Weighted clusters for the spin-1/2 Heisenberg model in a field on the anisotropic honeycomb lattice, J = (0.8, 1), h = 0.5

Spins 1/2 sit on the infinite anisotropic honeycomb lattice. Its 2D cell has two sites (A1, A2), and A2(−1,0) is A2 shifted by (−1,0) cells. Each cell's three bonds form two symmetry classes:
class 1, J₁ = 0.8: A1–A2, A1–A2(−1,0) (making chains)
class 2, J₂ = 1: A1–A2(0,−1) (making dimers)
H = Σ J Sᵢ·Sⱼ − h Σ Sᶻᵢ counts each bond once, with h = 0.5 and ħ = 1. Bound the ground-state energy per site, e.

Bounds are rounded outwards (lower ones down, upper ones up). Unless stated otherwise, gaps and percentages come from the printed numbers.

Let c₁, c₂ be the means of ⟨S·S⟩ over each class and m that of ⟨Sᶻ⟩ over the sites. Then e = 0.8 c₁ + 0.5 c₂ − 0.5 m. Let each bond take the field (5/26)|J| from each end. One bond splits by its total Sᶻ, with levels −0.6, 0.2, 3/65, 23/65 in class 1; −0.75, 0.25, 3/52, 23/52 in class 2. Term by term, e ≥ −0.6 − (1/2) × 0.75 = −0.9750.

Any state bounds e from above. These repeat a unit along the given cell vectors, perhaps with commuting or disjoint gates on top, so that interval arithmetic can evaluate them on the infinite lattice.
optimized unit | repeated by | e ≤
two unentangled spins | (1,0) (0,1) | −0.3490
two spins with 3 commuting gates exp(−iθSᶻSᶻ), one a bond, in local axes | (1,0) (0,1) | −0.4680
one 16-site cluster | (3,−1) (1,−3) | −0.4614
one 16-site cluster joined by four 4-site gates | (3,−1) (1,−3) | −0.4841

For Anderson's cluster bound, spread one cell's total couplings, 1.6 for c₁, 1 for c₂ and −1 for m, over the matching terms in a cluster, to make an operator W. Averaged over its symmetry copies, ⟨W⟩ = 2e in the ground state, so e ≥ λ/2 for its lowest eigenvalue λ. The weights can be tuned, and other terms added with weights that cancel over equivalent places, since neither changes that average. These are six of 44 clusters tried with tuned weights, each the best trade-off of bound and simplicity in its size range, except V, picked as a weaker contrast:
I, a class-2 bond with three of its four neighbours: A1, A2(0,−1), A1(0,−1), A1(1,−1), A2(−1,0)
II, a class-1 bond with its four neighbours: A1, A2, A1(0,1), A2(0,−1), A1(1,0), A2(−1,0)
III, A1 with its three neighbours and five further sites: A1, A2(0,−1), A2, A2(−1,0), A1(0,1), A1(−1,1), A2(−1,1), A1(1,0), A1(−1,0)
IV, a hexagon with its six neighbours: A1, A2, A1(1,0), A2(1,−1), A1(1,−1), A2(0,−1), A1(0,1), A2(1,−2), A1(0,−1), A2(1,0), A2(−1,0), A1(2,−1)
V, a class-2 bond with its four neighbours and six further sites: A1, A2(0,−1), A2, A1(0,−1), A2(−1,0), A1(1,−1), A1(0,1), A1(−1,1), A2(0,−2), A2(1,−2), A2(−1,1), A1(1,−2)
VI, a class-2 bond with its four neighbours and eight further sites: A1, A2(0,−1), A2, A1(0,−1), A2(−1,0), A1(1,−1), A1(1,0), A1(−1,0), A2(1,−1), A2(−1,−1), A1(0,1), A1(−1,1), A2(0,−2), A2(1,−2)

The table has certified lower bounds on e, with the number of free weights in brackets. The gap is from a row's best bound to the best trial state's energy, relative to that energy's magnitude, 0.4841.
cluster | sites | bonds by class | equal weights | tuned weights | added pair terms | added three-site terms | gap | seconds
I | 5 | 3+1 | −0.6214 | −0.5608 (6) | −0.5574 (14) | −0.5517 (32) | 14% | 0.3
II | 6 | 3+2 | −0.6182 | −0.5509 (3) | −0.5493 (7) | −0.5469 (13) | 13% | 0.4
III | 9 | 6+3 | −0.5841 | −0.5357 (8) | −0.5254 (26) | −0.5198 (92) | 7.4% | 5
IV | 12 | 8+4 | −0.5617 | −0.5192 (5) | −0.5099 (19) | −0.5063 (71) | 4.6% | 14
V | 12 | 8+5 | −0.5709 | −0.5318 (5) | −0.5230 (19) | −0.5183 (73) | 7.1% | 26
VI | 14 | 8+7 | −0.5563 | −0.5141 (6) | −0.5070 (28) | not run | 4.7% | 15
On IV, tuned weights close 55% of the gap from −0.5617, added pair terms 12% and added three-site terms 4.6%.

Number the sites of VI from 1 to 14. Each row's terms share its weight evenly.
for | terms | equal weight | mean in a ground state of that W | tuned weight
c₁ | 1–3, 1–5, 2–4, 2–6 | 0.8 | −0.363 | 1.23
c₁ | 3–7, 4–10, 5–8, 6–9 | 0.8 | −0.487 | 0.37
c₂ | 1–2 | 1/7 | −0.283 | 0.53
c₂ | 3–11, 4–13, 5–12, 6–14 | 4/7 | −0.283 | 0.41
c₂ | 7–9, 8–10 | 2/7 | −0.304 | 0.06
m | 1, 2 | −1/7 | 0.108 | −0.49
m | 3, 4, 5, 6 | −2/7 | −0.084 | −0.37
m | 7, 8, 9, 10 | −2/7 | 0.121 | −0.08
m | 11, 12, 13, 14 | −2/7 | 0.409 | −0.06
Equal weights let m be −0.084 on site 3 but 0.409 on the equivalent site 11. Tuning gives these two terms the weights −0.093 and −0.015, and both means become 0.057 in a mixture of the tuned W's lowest states. For total Sᶻ = −2, −1, 0, 1, 2, W's lowest levels are −0.9647, −1.0043, −1.0281, −1.0281, −1.0147, and no other sector goes below the least of them. With these rounded weights, interval Cholesky factorization proves W ≥ −1.0282, so e ≥ −0.5141.

That optimum still tells apart operators that the lattice makes equivalent. Added terms equalize the sets (a), (b) and (c) in turn, each the best of up to four tried, using seven of the 22 further free weights.
set | added terms | mean just before its turn | weight
(a) | SˣSˣ + SʸSʸ on 1–4, 1–6, 2–3, 2–5 | 0.140 | −0.089
(a) | SˣSˣ + SʸSʸ on 1–11, 1–12, 2–13, 2–14 | 0.151 | −0.17
(a) | SˣSˣ + SʸSʸ on 3–9, 4–8, 5–10, 6–7 | 0.162 | −0.025
(a) | SˣSˣ + SʸSʸ on 7–11, 8–12, 9–14, 10–13 | 0.210 | 0.284
(b) | Sᶻ₁Sᶻ₆, Sᶻ₂Sᶻ₃, Sᶻ₁Sᶻ₄, Sᶻ₂Sᶻ₅ | 0.044 | −0.016
(b) | Sᶻ₁Sᶻ₁₁, Sᶻ₂Sᶻ₁₄, Sᶻ₁Sᶻ₁₂, Sᶻ₂Sᶻ₁₃ | 0.046 | −0.135
(b) | Sᶻ₃Sᶻ₉, Sᶻ₆Sᶻ₇, Sᶻ₄Sᶻ₈, Sᶻ₅Sᶻ₁₀ | 0.056 | −0.015
(b) | Sᶻ₈Sᶻ₁₂, Sᶻ₁₀Sᶻ₁₃, Sᶻ₇Sᶻ₁₁, Sᶻ₉Sᶻ₁₄ | 0.085 | 0.166
(c) | SˣSˣ + SʸSʸ on 1–9, 1–10, 2–7, 2–8 | −0.130 | 0.092
(c) | SˣSˣ + SʸSʸ on 3–12, 4–14, 5–11, 6–13 | −0.148 | −0.092
The nine earlier weights are now 1.215, 0.385, 0.545, 0.426, 0.029, −0.461, −0.369, −0.085, −0.085. With this rounding, W ≥ −1.0153, so e ≥ −0.5077, a gain of 0.0064. With unrounded weights, the three steps bring 61%, 33% and 6% of the gain. The table's −0.5070 comes from a separate certificate, with all 28 free weights tuned to seven decimals.

The best lower bound is the table's entry for IV with added three-site terms, whose certificate isn't printed. So −0.5063 ≤ e ≤ −0.4841, which is 0.1351 to 0.1573 below the unentangled state's −0.3490. Diagonalizing 16 sites with periods (3,−1) (1,−3) gives an uncertified −0.4994.
uncertified mean | optimum of cluster IV | best trial state | difference × coefficient in e
c₁ | −0.3278 | −0.3099 | 0.0143
c₂ | −0.4320 | −0.4113 | 0.0104
m | 0.0562 | 0.0610 | −0.0024
The last column adds up to 0.0223, which differs from cluster IV's gap of 0.0222 owing to rounding.

Retuning cluster IV, without added terms, at other values of h gives these bounds, beside its uncertified means:
h | e ≥ | c₁ | c₂ | m
0.1 | −0.5102 | −0.35 | −0.46 | 0.00
0.3 | −0.5121 | −0.35 | −0.46 | 0.02
0.7 | −0.5325 | −0.33 | −0.42 | 0.08
0.9 | −0.5499 | −0.32 | −0.40 | 0.10
1.3 | −0.6044 | −0.28 | −0.33 | 0.17
Used as a trial state at another h, the original ground state has energy e + (−m)(h − 0.5), which can't be below that row's bound. Since e ≤ −0.4841, h = 1.3 gives m ≤ (−0.6044 + 0.4841)/(−0.8) ≤ 0.151 and h = 0.1 gives m ≥ (−0.5102 + 0.4841)/0.4 ≥ −0.066.